Density-matrix bounds for HOB as B–O–H bends, (10e, 9o)

The model geometry is linear, with these bond lengths in Å: B–O 1.28; O–H 0.95. From there the angle B–O–H is set to θ = 90°, 105°, 120°, 135°, 150°, 165° and 180°. At each point H is the Coulomb Hamiltonian of 10 electrons in the 9 natural orbitals of a ¹A′ CASSCF/cc-pVDZ solution, with 2 inner orbitals (2 a′) kept full. This finite model is defined by its integrals in double precision, and its lower bounds say nothing about the continuum.

Orbitals at 165° (Cs labels; main atomic weights; outer means beyond the valence shells):
1 (a′): on B; B 2s 81%, B 2p 14%
2 (a′): σ(B–O); O 2s 68%, B 2p 23%
3 (a′): σ(O–H); O 2p 68%, H 1s 24%
4 (a′): O 2p
5 (a″): O 2pπ
6 (a″), 7 (a′): partly outer O p
8 (a′): σ*(O–H); H 1s 60%, O 2p 22%
9 (a′): σ*(B–O); B 2p 45%, O 2s 19%, non-valence 17%

E(θ) is H's lowest singlet eigenvalue, in millihartree (mEh) from −100.099 hartree. The correlation energy will mean its depth below the restricted Hartree–Fock solution of H that is reached from Φ, the closed-shell determinant of these orbitals with most weight in that state. How do the lower bounds hold up along this path, and do MP2 or coupled cluster fall below them?

Energy bounds are rounded outwards (lower ones down, upper ones up), and MP2, CCSD and CCSD(T) energies towards E. The bounds' gaps, and the percentages that follow, come from the printed numbers.

⟨H⟩ is linear in the one- and two-electron density matrices (the moments), so its minimum under conditions that every state obeys is a lower bound, here certified in interval arithmetic. The minimizing moments are called the optimum. With annihilators a, occupations n = a†a and their total N, ⟨B†B⟩ ≥ 0 for any linear combination B of monomials aa (D), a†a† (Q) or a†a (G). For aaa (T1) or a†aa (T2), the three-electron terms cancel in ⟨B†B + BB†⟩ ≥ 0. The moments are spin-invariant, and obey the sum rules ⟨X(N − 10)⟩ = ⟨XS_z⟩ = 0 for X = 1 or a†a.

Full CI gives the trial state Ψ (¹A′), which is numerically exact, so the gaps below are the lower bounds' own slack.
θ | natural occupations | weight of Φ | correlation energy | E ≤
90° | 2.00 1.99 1.98 1.98 1.97 0.03 0.02 0.02 0.01 | 0.96 | 129 | −123.779
105° | 2.00 1.99 1.98 1.98 1.97 0.03 0.02 0.02 0.01 | 0.96 | 128 | −132.097
120° | 2.00 1.99 1.98 1.98 1.97 0.03 0.02 0.02 0.01 | 0.96 | 128 | −134.875
135° | 2.00 1.99 1.98 1.98 1.97 0.03 0.02 0.02 0.01 | 0.96 | 129 | −134.413
150° | 2.00 1.99 1.98 1.98 1.97 0.03 0.02 0.02 0.01 | 0.96 | 130 | −132.605
165° | 2.00 1.99 1.98 1.97 1.97 0.03 0.03 0.02 0.01 | 0.96 | 130 | −130.939
180° | 2.00 1.99 1.98 1.97 1.97 0.03 0.03 0.02 0.02 | 0.96 | 131 | −130.291

Lower bounds, with each gap as a share of the correlation energy:
θ | DQ | DQG | DQG+T1 | DQG+T1+T2
90° | −1007 (685%) | −134.97 (8.7%) | −128.50 (3.7%) | −124.145 (0.28%)
105° | −1008 (684%) | −143.29 (8.7%) | −136.67 (3.6%) | −132.455 (0.28%)
120° | −1012 (685%) | −146.13 (8.8%) | −139.44 (3.6%) | −135.234 (0.28%)
135° | −1016 (683%) | −145.74 (8.8%) | −139.05 (3.6%) | −134.779 (0.28%)
150° | −1021 (683%) | −143.99 (8.8%) | −137.35 (3.7%) | −132.980 (0.29%)
165° | −1025 (688%) | −142.33 (8.8%) | −135.77 (3.7%) | −131.321 (0.29%)
180° | −1026 (684%) | −141.67 (8.7%) | −135.15 (3.7%) | −130.677 (0.29%)
mean seconds | 0.4 | 0.6 | 1.4 | 14

Next is the DQG optimum, uncertified. An eigenvalue is the least value of a condition's mean square over B with coefficients of norm 1 (– if above −10⁻⁵).
θ | DQG gap | largest difference from Ψ's occupations | T1 eigenvalue | T2 eigenvalue | gap closed by T1
90° | 11.191 | 0.0037 | −0.0045 | −0.0061 | 58%
105° | 11.193 | 0.0035 | −0.0045 | −0.0062 | 59%
120° | 11.255 | 0.0035 | −0.0046 | −0.0064 | 59%
135° | 11.327 | 0.0035 | −0.0047 | −0.0066 | 59%
150° | 11.385 | 0.0035 | −0.0047 | −0.0068 | 58%
165° | 11.391 | 0.0035 | −0.0047 | −0.0069 | 58%
180° | 11.379 | 0.0035 | −0.0047 | −0.0069 | 57%

At 90°, Ψ has the leading weights |222220000⟩ 0.960, |222111100⟩ 0.0055, |221211010⟩ 0.0055 (digits are occupations of that point's natural orbitals, in order). The DQG optimum violates T2, for example on orbitals 2 [mainly s], 5 [π(B–O)], 6 [partly outer O p] and 9 [partly outer O s]. Take B₁ = a†₉↓a₅↑a₂↑, B₂ = a†₂↓a₉↑a₅↑ and B₃ = a†₂↓a₆↑a₂↑ (braces are anticommutators).
rounded mean of | Ψ | DQG
{B₁†, B₁} = n₂↑n₅↑(1−n₉↓) + (1−n₂↑)(1−n₅↑)n₉↓ = n₉↓ + n₂↑n₅↑ − n₂↑n₉↓ − n₅↑n₉↓ | 0.9778 | 0.9787
{B₂†, B₂} = (1−n₂↓)n₅↑n₉↑ + n₂↓(1−n₅↑)(1−n₉↑) | 0.0122 | 0.0112
{B₃†, B₃} = n₂↑(1−n₂↓)n₆↑ + (1−n₂↑)n₂↓(1−n₆↑) | 0.0051 | 0.0045
{B₁†, B₂} = [n₅↑ + (1−n₅↑)]a†₂↑a†₂↓a₉↓a₉↑ = a†₂↑a†₂↓a₉↓a₉↑ | −0.0241 | −0.0040
{B₁†, B₃} = [n₂↑ + (1−n₂↑)]a†₂↓a†₅↑a₉↓a₆↑ = a†₂↓a†₅↑a₉↓a₆↑ | 0.0332 | 0.0407
{B₂†, B₃} = [(1−n₂↓) + n₂↓]a†₅↑a†₉↑a₆↑a₂↑ = a†₅↑a†₉↑a₆↑a₂↑ | −0.0067 | −0.0072
For B = B₁ − 9B₂ − 16B₃, the last column gives ⟨B†B + BB†⟩ = 0.9787 + 81×0.0112 + 256×0.0045 + 18×0.0040 − 32×0.0407 − 288×0.0072 = −0.2661, against 0.7134 in Ψ. Alone, this 3×3 block, the better of two tried, gives E ≥ −134.83, closing 1.3% of the gap.

At 165°, where the DQG gap is largest in mEh, Ψ has the leading weights |222220000⟩ 0.958, |222111100⟩ 0.0068, |222202000⟩ 0.0045. The DQG optimum violates T1, for example on orbitals 2 [σ(B–O)], 3 [σ(O–H)], 5 [O 2pπ], 6 [partly outer O p], 8 [σ*(O–H)] and 9 [σ*(B–O)]. Take B₁ = a₆↑a₃↓a₂↑, B₂ = a₉↑a₅↑a₃↓ and B₃ = a₈↑a₅↑a₃↓.
rounded mean of | Ψ | DQG
{B₁†, B₁} = n₂↑n₃↓n₆↑ + (1−n₂↑)(1−n₃↓)(1−n₆↑) = 1 − n₂↑ − n₃↓ − n₆↑ + n₂↑n₃↓ + n₂↑n₆↑ + n₃↓n₆↑ | 0.0114 | 0.0123
{B₂†, B₂} = n₃↓n₅↑n₉↑ + (1−n₃↓)(1−n₅↑)(1−n₉↑) | 0.0067 | 0.0044
{B₃†, B₃} = n₃↓n₅↑n₈↑ + (1−n₃↓)(1−n₅↑)(1−n₈↑) | 0.0057 | 0.0044
{B₁†, B₂} = −[n₃↓ + (1−n₃↓)]a†₂↑a†₆↑a₉↑a₅↑ = −a†₂↑a†₆↑a₉↑a₅↑ | −0.0070 | −0.0075
{B₁†, B₃} = −[n₃↓ + (1−n₃↓)]a†₂↑a†₆↑a₈↑a₅↑ = −a†₂↑a†₆↑a₈↑a₅↑ | −0.0013 | −0.0015
{B₂†, B₃} = [n₃↓n₅↑ − (1−n₃↓)(1−n₅↑)]a†₉↑a₈↑ = −(1 − n₃↓ − n₅↑)a†₉↑a₈↑ | −0.0005 | −0.0015
For B = B₁ + 2B₂ + B₃, the last column gives ⟨B†B + BB†⟩ = 0.0123 + 4×0.0044 + 0.0044 − 4×0.0075 − 2×0.0015 − 4×0.0015 = −0.0047, against 0.0113 in Ψ. Alone, this 3×3 block gives E ≥ −142.29, closing 0.4% of the gap.

That optimum also violates T2, for example on orbitals 3 [σ(O–H)], 7 [partly outer O p] and 8 [σ*(O–H)]. For B = a†₇↓a₈↑a₃↑, {B†, B} = n₃↑(1−n₇↓)n₈↑ + (1−n₃↑)n₇↓(1−n₈↑) = n₇↓ − n₃↑n₇↓ + n₃↑n₈↑ − n₇↓n₈↑ has the mean 0.0010 in Ψ, but −0.0004 in that optimum. Alone, this inequality gains next to nothing.

At 180°, Ψ has the leading weights |222220000⟩ 0.958, |222111100⟩ 0.0069, |222022000⟩ 0.0044. The DQG optimum violates T1, for example on orbitals 2 [σ(B–O)], 3 [σ(O–H)], 4 [O 2pπ], 6 [partly outer O p], 8 [σ*(O–H)] and 9 [σ*(B–O)]. Take B₁ = a₆↑a₃↓a₂↑, B₂ = a₉↑a₄↑a₃↓ and B₃ = a₈↑a₄↑a₃↓.
rounded mean of | Ψ | DQG
{B₁†, B₁} = n₂↑n₃↓n₆↑ + (1−n₂↑)(1−n₃↓)(1−n₆↑) = 1 − n₂↑ − n₃↓ − n₆↑ + n₂↑n₃↓ + n₂↑n₆↑ + n₃↓n₆↑ | 0.0114 | 0.0123
{B₂†, B₂} = n₃↓n₄↑n₉↑ + (1−n₃↓)(1−n₄↑)(1−n₉↑) | 0.0068 | 0.0045
{B₃†, B₃} = n₃↓n₄↑n₈↑ + (1−n₃↓)(1−n₄↑)(1−n₈↑) | 0.0056 | 0.0043
{B₁†, B₂} = −[n₃↓ + (1−n₃↓)]a†₂↑a†₆↑a₉↑a₄↑ = −a†₂↑a†₆↑a₉↑a₄↑ | −0.0070 | −0.0075
{B₁†, B₃} = −[n₃↓ + (1−n₃↓)]a†₂↑a†₆↑a₈↑a₄↑ = −a†₂↑a†₆↑a₈↑a₄↑ | −0.0014 | −0.0016
{B₂†, B₃} = [n₃↓n₄↑ − (1−n₃↓)(1−n₄↑)]a†₉↑a₈↑ = −(1 − n₃↓ − n₄↑)a†₉↑a₈↑ | −0.0005 | −0.0016
For B = B₁ + 2B₂ + B₃, the last column gives ⟨B†B + BB†⟩ = 0.0123 + 4×0.0045 + 0.0043 − 4×0.0075 − 2×0.0016 − 4×0.0016 = −0.0050, against 0.0114 in Ψ. Alone, this 3×3 block, the better of two tried, gives E ≥ −141.63, closing 0.4% of the gap.

MP2, CCSD (iterated from the CISD amplitudes) and CCSD(T) are floating-point values for the same H, on the restricted Hartree–Fock solution that Φ relaxes to.
θ | HOMO–LUMO gap (hartree) | MP2 | CCSD | CCSD(T)
90° | 1.13 | −123.42 | −122.84 | −123.14
105° | 1.18 | −131.30 | −131.20 | −131.48
120° | 1.20 | −133.88 | −133.97 | −134.26
135° | 1.21 | −133.39 | −133.49 | −133.79
150° | 1.21 | −131.63 | −131.65 | −131.97
165° | 1.21 | −130.02 | −129.96 | −130.30
180° | 1.21 | −129.40 | −129.30 | −129.64
All the values shown lie above the upper bounds, and so above E.

One point's lower bound and another's upper bound enclose E(180°) − E(120°), which the trial energies put at 4.584.
conditions | at least | at most | width over that
DQG | −141.67 − (−134.875) = −6.795 | −130.291 − (−146.13) = 15.839 | 494%
DQG+T1 | −135.15 − (−134.875) = −0.275 | −130.291 − (−139.44) = 9.149 | 206%
DQG+T1+T2 | −130.677 − (−134.875) = 4.198 | −130.291 − (−135.234) = 4.943 | 16%
DQG+T1+T2 proves that 120° is the lowest of these points in this orbital space, whereas DQG+T1 cannot rule out 105°, 135°, 150°, 165° or 180°. That order need not hold for the real molecule.